Casimir bounds for Fe₁₄ as a 14-site fragment of the body-centred cubic lattice

All 14 sites are Fe³⁺ (s = 5/2). H = Σ J Sᵢ·Sⱼ over 28 bonds (model values, cm⁻¹):
J = 60 on 1–2, 1–3, 1–4, 1–5, 2–6, 2–7, 2–8, 3–6, 3–8, 3–9, 4–7, 4–8, 4–10, 5–8, 5–9, 5–10, 6–11, 6–12, 7–11, 7–13, 8–11, 8–12, 8–13, 9–12, 10–13, 11–14, 12–14, 13–14
Bound E₀, the lowest of its 7.8×10¹⁰ energies, by splitting H into solvable pieces.

Bounds, including those in the coupled state's steps, are rounded outwards (lower ones down, upper ones up). Gaps, the slack and its shares come from the printed numbers.

If H is a sum of pieces, E₀ is at least the sum of their lowest eigenvalues. S(A) sums the spins on the sites A, so S(A)² = Σ s(s+1) + 2Σ Sᵢ·Sⱼ. Two such spins of sizes a and b, coupled to c (written a ⊗ b → c), have S(A)·S(B) = [c(c+1) − a(a+1) − b(b+1)]/2. Images are under the 6 symmetries generated by (3 4)(6 7)(9 10)(12 13) and (1 6)(4 11)(5 12)(10 14).

Minimizing each bond, E₀ ≥ −28×60×(5/2)×(5/2 + 1) = −14700. That would need S₈·S(2,3,4,5,11,12,13) = −7×8.75 = −61.25, below its minimum −46.25.

A star is a site with some of its neighbours. A linear program shares the couplings among stars:
  60 S₈·S(2,3,4,5,11,12,13) ≥ −60×(5/2)×(35/2 + 1) = −2775
  60 S₁·S(2,3,4,5) ≥ −60×(5/2)×(10 + 1) = −1650; likewise S₆·S(2,3,11,12) and S₇·S(2,4,11,13)
  60 S₉·S(3,5,12) ≥ −60×(5/2)×(15/2 + 1) = −1275; likewise S₁₀·S(4,5,13) and S₁₄·S(11,12,13)
So E₀ ≥ −2775 − 3×1650 − 3×1275 = −11550. Bicliques such as S(1,8)·S(2,3,4,5) gain nothing.

Any state's mean energy bounds E₀ from above. A collinear state with 2, 3, 4, 5, 11, 12, 13 down satisfies every bond and gives −28×375 = −10500. In a coupled state Sᵢ acts as gᵢS(A) (projection theorem), with g = 1 at first. Joining A to B adds the energy K times the product S(A)·S(B), where K = Σ J gᵢgⱼ over the bonds between them:
  Align S(2,3,4,5) to 10: g = 1/4.
  Align S(6,8,9,10,14) to 25/2: g = 1/5.
  Align S(11,13) to 5: g = 1/2.
  S(6,8,9,10,14) with S₁₂, 25/2 ⊗ 5/2 → 10: product (110 − 168.75 − 8.75)/2 = −33.75, K = 4×60×(1/5) = 48, energy −1620; g scales by (168.75 − 33.75)/110 = 27/22 and −5/22.
  S(6,8,9,10,12,14) with S₇, 10 ⊗ 5/2 → 25/2: product (168.75 − 110 − 8.75)/2 = 25, K = 0, energy 0; g scales by (110 + 25)/168.75 = 4/5 and 1/5.
  S(6…10,12,14) with S(11,13), 25/2 ⊗ 5 → 15/2: product (63.75 − 168.75 − 30)/2 = −67.5, K = 6×60×(54/275)×(1/2) + 2×60×(1/5)×(1/2) = 2604/55, energy −35154/11; g scales by (168.75 − 67.5)/63.75 = 27/17 and −10/17.
  S₁ with S(6…14), 5/2 ⊗ 15/2 → 10: product (110 − 8.75 − 63.75)/2 = 18.75, K = 0, energy 0; g scales by (8.75 + 18.75)/110 = 1/4 and 3/4.
  S(1,6…14) with S(2,3,4,5), 10 ⊗ 10 → 0: product (0 − 110 − 110)/2 = −110, K = 4×60×(1/4)×(1/4) + 10×60×(2187/9350)×(1/4) + 2×60×(81/340)×(1/4) = 21405/374, energy < −6295.5.
So E₀ ≤ −1620 − 35154/11 − 6295.5 < −11111, with S = 0.

method | certified E₀ | relative gap to −11330.7
28 bonds | ≥ −14700 | 30%
+ 242 stars | ≥ −11550 | 1.9%
+ 63 bicliques | ≥ −11550 | 1.9%
+ mixtures of S(A)², S(B)², S(A)·S(B) on pairs, ≤ 6 connected sites, stars or bicliques (0.7 s) | ≥ −11550 | 1.9%
SDP, ⟨O†O⟩ ≥ 0 for O linear in the spins (25 moments, <0.1 s) | ≥ −14701 | 30%
SDP, O quadratic (836 moments, 1 s) | ≥ −11338.8 | 0.071%
collinear | ≤ −10500 | 7.3%
coupled | ≤ −11111 | 1.9%
matrix-product state (80 multiplets kept, S = 0, 4 s) | ≤ −11330.7 | 0

Uncertified ⟨Sᵢ·Sⱼ⟩, averaged over images, in the matrix-product state (coupled state in brackets): −6.78 (−6.62) on 1–2, −6.76 (−6.69) on 1–3, −6.75 (−6.79) on 1–5, −6.57 (−6.43) on 2–8, −6.53 (−6.50) on 3–8, −6.94 (−6.50) on 3–9, −6.50 (−6.60) on 5–8, −6.87 (−6.60) on 5–9. The last split's slack, −11330.7 + 11550 = 219.3, divides among its pieces by how far their means in that state (from unrounded correlations) exceed their minima:
piece | mean | minimum | share with images
60 S₉·S(3,5,12) | −1240.6 | −1275 | 47%
60 S₁·S(2,3,4,5) | −1623 | −1650 | 37%
60 S₈·S(2,3,4,5,11,12,13) | −2740 | −2775 | 16%